Conditions for an energy difference from 2-RDM bounds: 9 electrons in 7 orbitals of NF⁺ at 2.90 Å

NF⁺, with its nuclei 2.90 Å apart along z. We keep 9 electrons in 7 localized ROHF/cc-pVDZ orbitals of the doublet, and freeze the other 6. Filled in the mean field: 1 = s(N), 2 = py(F), 3 = px(F), 4 = σ(N–F). Half filled: 5 = px(N). Empty: 6 = σ*(N–F), 7 = py(N).

H = Σ h_pq E_pq + ½ Σ (pq|rs)(E_pq E_rs − δ_qr E_ps), where E_pq = a_p†a_q + b_p†b_q, and a and b annihilate up and down electrons. Our bounds are for this finite model, defined by these rounded integrals, with h_pq = h_qp, (pq|rs) = (qp|rs) = (rs|pq) and all others zero. All energies are in millihartree.
h11 = −4373, h22 = −5001, h33 = −5001, h44 = −4156, h55 = −3947, h66 = −4685, h77 = −3897, h14 = −114, h16 = −91, h27 = 9, h35 = 7, h46 = 425
(11|11) = 712, (11|22) = 178, (11|33) = 178, (11|44) = 532, (11|55) = 708, (11|66) = 333, (11|77) = 692, (22|22) = 964, (22|33) = 867, (22|44) = 363, (22|55) = 178, (22|66) = 664, (22|77) = 178, (33|33) = 964, (33|44) = 363, (33|55) = 179, (33|66) = 664, (33|77) = 178, (44|44) = 501, (44|55) = 517, (44|66) = 441, (44|77) = 507, (55|55) = 762, (55|66) = 326, (55|77) = 669, (66|66) = 618, (66|77) = 322, (77|77) = 729
(14|14) = 97, (15|15) = 145, (16|16) = 42, (17|17) = 141, (23|23) = 48, (24|24) = 12, (26|26) = 34, (34|34) = 12, (36|36) = 34, (45|45) = 26, (46|46) = 243, (47|47) = 25, (56|56) = 11, (57|57) = 38, (67|67) = 11
(11|14) = −13, (11|16) = −8, (11|27) = 2, (11|35) = 1, (11|46) = 226, (22|14) = 18, (22|16) = 18, (22|27) = −5, (22|35) = −3, (22|46) = −286, (33|14) = 18, (33|16) = 18, (33|27) = −4, (33|35) = −4, (33|46) = −286, (44|14) = 15, (44|16) = 11, (44|46) = 80, (55|16) = 2, (55|27) = 1, (55|35) = 1, (55|46) = 216, (66|14) = 15, (66|16) = 15, (66|27) = −2, (66|35) = −2, (66|46) = −157, (77|16) = 1, (77|27) = 2, (77|35) = 1, (77|46) = 210
(14|16) = 63, (14|46) = −5, (15|34) = 1, (15|45) = 4, (15|56) = 4, (16|46) = −6, (17|24) = 1, (17|47) = 4, (17|67) = 3, (24|26) = −20, (27|46) = 2, (34|36) = −20, (35|46) = 2, (45|56) = 17, (47|67) = 17

Let Δ be the energy of the lowest quartet with 9 electrons less that of the lowest doublet with 9, which is a spin gap within these orbitals. The difference of two lower bounds only estimates Δ. A rigorous window takes each lower bound against the other state's upper bound, so its width is the sum of the two gaps. Which conditions narrow it? The variational 2-RDM (two-electron reduced density matrix) lower bound, or bootstrap, is a semidefinite program. Its unknowns are the one- and two-body moments (expectation values), and it minimizes ⟨H⟩ under conditions that the true state meets. The moments that it finds, the minimizer, need not be those of any state. They can be taken real, and averaged over spin rotations and the changes of orbitals' signs that leave H unchanged. For an open shell, averaging over rotations makes the program smaller but the bound weaker. We start with the sum rules ⟨N⟩ = 9, ⟨E_pq N⟩ = 9⟨E_pq⟩ and ⟨S²⟩ = ¾ for the doublet, or ⟨N⟩ = 9, ⟨E_pq N⟩ = 9⟨E_pq⟩ and ⟨S²⟩ = 15/4 for the quartet, and with ⟨O†O⟩ ≥ 0 for every O that removes two electrons (the P condition), adds two (Q) or moves one (G). At each step we try further conditions, going on to larger ones, up to a limit, if none gains much. We shortlist them by their results, and from that list keep for both states the cheapest that narrows the window at least nine tenths as much as the best. Where a cost differs between the states we give the larger.

For orbital 1, say, α1 = a1†a1, β1 = b1†b1, α1′ = 1 − α1, n1 = E11, m1 = 2 − n1, q1 = n1 − 1, S1 is its spin, and z1 and s1 project on zero and single occupation. Numbers are computed in floating point unless they are called proved. Proved bounds are rounded outwards. Unproved energies and gains can be off by 1 in their last digit, as we round them so that they add up. Working uses the printed numbers, an expectation value given without working uses the unrounded moments, and a 0 may be a small number rounded.

The upper bounds come from trial states. Their main configurations are given as the number of electrons in each orbital, with their weights rounded down.
With 9 electrons, the lowest doublet eigenvector is at −25551.042, with 2211111 47.6%, 2210121 35.9%, 2212101 14.1%, 0212121 1.6%, 1211121 0.29%, 1212111 0.23%.
With 9 electrons, the lowest quartet eigenvector is at −25550.653, with 2211111 47.0%, 2210121 37.1%, 2212101 13.6%, 0212121 1.6%, 1211121 0.30%, 1212111 0.22%.
They put Δ at 0.389.

Step 1. P, Q and G leave gaps of 70.362 and 70.249. So the difference of the two lower bounds has an error of +0.113, and the window on Δ has width 140.611.

We look at the doublet. We show a few of the moments, rounded, in units of 10⁻³. We mostly pick ones that differ a lot from the trial state's, or that a test below depends on.
moment | meaning | trial state | minimizer
q5 | excess electrons in px(N) | 0 | −187
q7 | excess electrons in py(N) | 0 | −164
s3 | px(F) singly occupied | 1000 | 666
z1 | s(N) empty | 16 | 26
S1·S7 | spin correlation of s(N) and py(N) | 0 | 9
S3·S7 | spin correlation of px(F) and py(N) | −498 | −133
E64² | a pair from σ(N–F) to σ*(N–F) | 452 | −270
Against the trial state, the minimizer changes the terms of H that move no electrons by −114.93. Among the others, it saves most on moving a pair from σ(N–F) to σ*(N–F) (−175.57).

To find the numbered tests, we scan thousands of simple inequalities at the minimizer, and pick a few that it breaks, favouring short ones with a large estimated gain.

(1) X = α5 + β5 + α7 + β7 − α1′ − 1 takes integer values, so X(X − 1) ≥ 0.
⟨½X(X − 1)⟩ = ⟨1 + 2 α1′ − α5 − β5 − α7 − β7 − α1′α5 − α1′β5 − α1′α7 − α1′β7 + α5β5 + α5α7 + β5α7 + α5β7 + β5β7 + α7β7⟩ = 1000 + 2(29) − 407 − 407 − 418 − 418 − 17 − 23 − 16 − 23 + 2 + 207 + 104 + 104 + 207 + 1 = −46, which is impossible. The trial state gives 0.

(2) The spin of py(N) can couple to s(N) only while that holds one electron, and S1·S7 is −¾ in a singlet and ¼ in a triplet. So S1·S7 ≤ ¼ s1.
⟨¼ s1 − S1·S7⟩ = ¼(6) − 9 = −7.5, which is impossible. The trial state gives 1.3. Mixing in 7.5/8.8 ≈ 85% of the trial state would repair it, so alone it can close at most that much of the gap.

We look at the quartet.
moment | meaning | trial state | minimizer
q3 | excess electrons in px(F) | 0 | 299
s3 | px(F) singly occupied | 1000 | 701
z1 | s(N) empty | 16 | 26
S1·S5 | spin correlation of s(N) and px(N) | 0 | 10
E64² | a pair from σ(N–F) to σ*(N–F) | 451 | −121
Against the trial state, the minimizer changes the terms of H that move no electrons by −154.64. Among the others, it saves most on moving a pair from σ(N–F) to σ*(N–F) (−138.87).

(3) The spin of px(N) can couple to s(N) only while that holds one electron. So S1·S5 ≤ ¼ s1.
⟨¼ s1 − S1·S5⟩ = ¼(6) − 10 = −8.5, which is impossible. The trial state gives 1.4.

Erdahl's T2 condition is ⟨O†O + OO†⟩ ≥ 0 for any sum O of products of a creator followed by two annihilators. The three-body terms cancel. Braces limit O to some orbitals. Three sets in braces give the orbitals for each of O's three factors. We can ask that a few orbitals have a positive reduced density matrix, with only the electron numbers and spins that the other orbitals can complete. Its higher moments are new unknowns, shared with any other condition on those orbitals.
A condition's cost is its number of Lagrange multipliers: one for an equation or inequality, and r(r + 1)/2 for each spin block with r rows, which makes 3724 for P, Q and G. Its gain is the rise in the bound when we add it and solve again.
To search for good orbitals for a type of condition, we estimate the gains of many choices for one state, solve with up to three of the most promising, and list the best for that state. Other candidates may just take the orbitals of a numbered test. In all we solve with 45 conditions, and list 12. From a long list like this one we also drop some at random, but never the best of all for that state.
condition | cost | doublet's gain | quartet's gain | error | width
(2) alone | 1 | 0.294 | 0.231 | +0.050 | 140.086
density matrix of {1,7} | 15 | 1.485 | 1.379 | +0.007 | 137.747
density matrix of {1,5} | 15 | 1.481 | 1.533 | +0.165 | 137.597
T2 on {1,7} | 39 | 0.226 | 0.167 | +0.054 | 140.218
(2) for every choice of orbitals | 42 | 1.621 | 1.635 | +0.127 | 137.355
(3) for every choice of orbitals | 42 | 1.621 | 1.635 | +0.127 | 137.355
density matrix of {1,5,7} | 104 | 3.321 | 3.271 | +0.063 | 134.019
T2 on {1}†{1,4,5,6}{1,3,4,6,7} | 601 | 4.276 | 4.234 | +0.071 | 132.101
density matrix of {1,4,5,7} | 847 | 4.117 | 4.265 | +0.261 | 132.229
T2 on {1,6}†{1,4,6}{3,4,5,6,7} | 1678 | 4.312 | 4.302 | +0.103 | 131.997
density matrices of {1,3,5,7} and {1,4,5,7} | 1694 | 4.212 | 4.375 | +0.276 | 132.024
T2 on {1,4,6}†{1,7}{1,3,4,5,6} | 2031 | 4.488 | 4.311 | −0.064 | 131.812
We keep T2 on {1}†{1,4,5,6}{1,3,4,6,7}, and the gaps become 66.086 and 66.015.

Step 2. The doublet has the larger gap.
moment | meaning | trial state | minimizer
q3 | excess electrons in px(F) | 0 | 311
s3 | px(F) singly occupied | 1000 | 689
S3·S7 | spin correlation of px(F) and py(N) | −498 | −133
E51² | a pair from s(N) to px(N) | 0 | −54
E64² | a pair from σ(N–F) to σ*(N–F) | 452 | −226

T1 is like T2, but for products of three annihilators. The negative eigenvalues of the whole T1 matrix, over spin orbitals, add up to −902 in those units, with most weight on products of the orbitals 467 (12%), 556 (10%), 567 (9%) and 357 (8%). Those of T2 add up to −3473, led by 6†46 (5%), 4†46 (4%), 5†47 (4%) and 6†67 (4%).

T2′ extends T2 by letting each of its two squares add its own single annihilators, on any of the same orbitals, to O.
We solve with 35 conditions, and list 10.
condition | cost | doublet's gain | quartet's gain | error | width
T1 on {1,5,7} | 37 | 0.467 | 0.460 | +0.064 | 131.174
T1 on {1,2,5,7} | 220 | 0.517 | 0.541 | +0.095 | 131.043
T1 on {1}{4,5,6,7}{1,4,5,6,7} | 231 | 2.050 | 2.020 | +0.041 | 128.031
T2 on {3,4,5,6}†{7}{3,4,5,6} | 664 | 0.184 | 0.024 | −0.089 | 131.893
density matrix of {4,5,6,7} | 847 | 9.974 | 10.428 | +0.525 | 111.699
T1 on {1,4,5,6,7} | 875 | 2.190 | 2.209 | +0.090 | 127.702
density matrices of {3,4,5,6} and {4,5,6,7} | 1694 | 10.318 | 10.700 | +0.453 | 111.083
T1 on {1,3,4,5,6,7} | 2695 | 2.429 | 2.360 | +0.002 | 127.312
T2′ on {4,5,6,7}†{4,5,6}{3,5,6,7} | 4761 | 0.210 | 0.051 | −0.088 | 131.840
all of T1 | 6958 | 2.597 | 2.502 | −0.024 | 127.002
We keep the density matrix of {4,5,6,7}, and the gaps become 56.112 and 55.587. The window is narrower, but the two errors cancel less well than before.

Step 3. The doublet has the larger gap.
moment | meaning | trial state | minimizer
q3 | excess electrons in px(F) | 0 | 315
q5 | excess electrons in px(N) | 0 | −139
q7 | excess electrons in py(N) | 0 | −165
s3 | px(F) singly occupied | 1000 | 685
E64² | a pair from σ(N–F) to σ*(N–F) | 452 | −129

(4) X = m1 − q5 − q7, or 4 less the electrons in s(N), px(N) and py(N), takes integer values, so X² ≥ X.
⟨X⟩ = ⟨m1 − q5 − q7⟩ = 94 − (−139) − (−165) = 398
⟨X²⟩ = ⟨2 + m1 + 2 z1 − s5 − s7 − 2 m1q5 − 2 m1q7 + 2 q5q7⟩ = 2000 + 94 + 2(39) − 855 − 828 − 2(42) − 2(47) + 2(3) = 317
⟨½X(X − 1)⟩ = ½(317) − ½(398) = −40.5, which is impossible. The trial state gives 16. So alone it can close at most 40.5/56.5 ≈ 72% of the gap.

(5) X = α7 + β7 − β1′ takes integer values, so X(X − 1) ≥ 0.
⟨½X(X − 1)⟩ = ⟨β1′ − β1′α7 − β1′β7 + α7β7⟩ = 47 − 37 − 34 + 4 = −20, which is impossible. The trial state gives 0.

We solve with 12 conditions, and list 8.
condition | cost | doublet's gain | quartet's gain | error | width
(4) alone | 1 | 0.594 | 1.633 | +1.564 | 109.472
(5) alone | 1 | 0.518 | 0.313 | +0.320 | 110.868
density matrix of {1,7} | 15 | 0.536 | 0.423 | +0.412 | 110.740
density matrix of {1,4,6,7} | 847 | 4.996 | 4.887 | +0.416 | 101.816
T2 on {1,4,6,7} | 2380 | 0.543 | 0.534 | +0.516 | 110.622
T2 on {3,4,5,6,7}†{3,5}{2,4,5,7} | 3480 | 0.088 | 0.007 | +0.444 | 111.604
all of T1 | 6958 | 10.022 | 9.514 | +0.017 | 92.163
T2′ on {3,4,5,6,7}†{3,4,5,6}{3,4,5,7} | 9150 | 0.147 | 0.069 | +0.447 | 111.483
We keep all of T1, and the gaps become 46.090 and 46.073.

In one more step we find no promising test that differs much from the earlier ones. We solve with 6 conditions, but the one that we would keep narrows the window by only 3%. We stop without it.

For comparison, P, Q and G would leave 66.361 and 66.325 with all of T1 at a cost of 6958, or 64.074 and 64.384 with all of T2′ at a cost of 74781.

For the member of the multiplet with Sz = S, which S₊ annihilates, instead of the average over rotations, P, Q and G alone would cost 10675 and leave an energy gap of 69.328 for the doublet and 18.497 for the quartet.

For the conditions that we kept, the Lagrange multipliers write H as a constant plus terms with nonnegative expectation values (a sum-of-squares certificate, too long to print). Rounding them and the trial states, checking in exact arithmetic and rounding the result outwards proves −25597.133 ≤ E(doublet) ≤ −25551.041 and −25596.726 ≤ E(quartet) ≤ −25550.652.
So −45.685 ≤ Δ ≤ 46.481.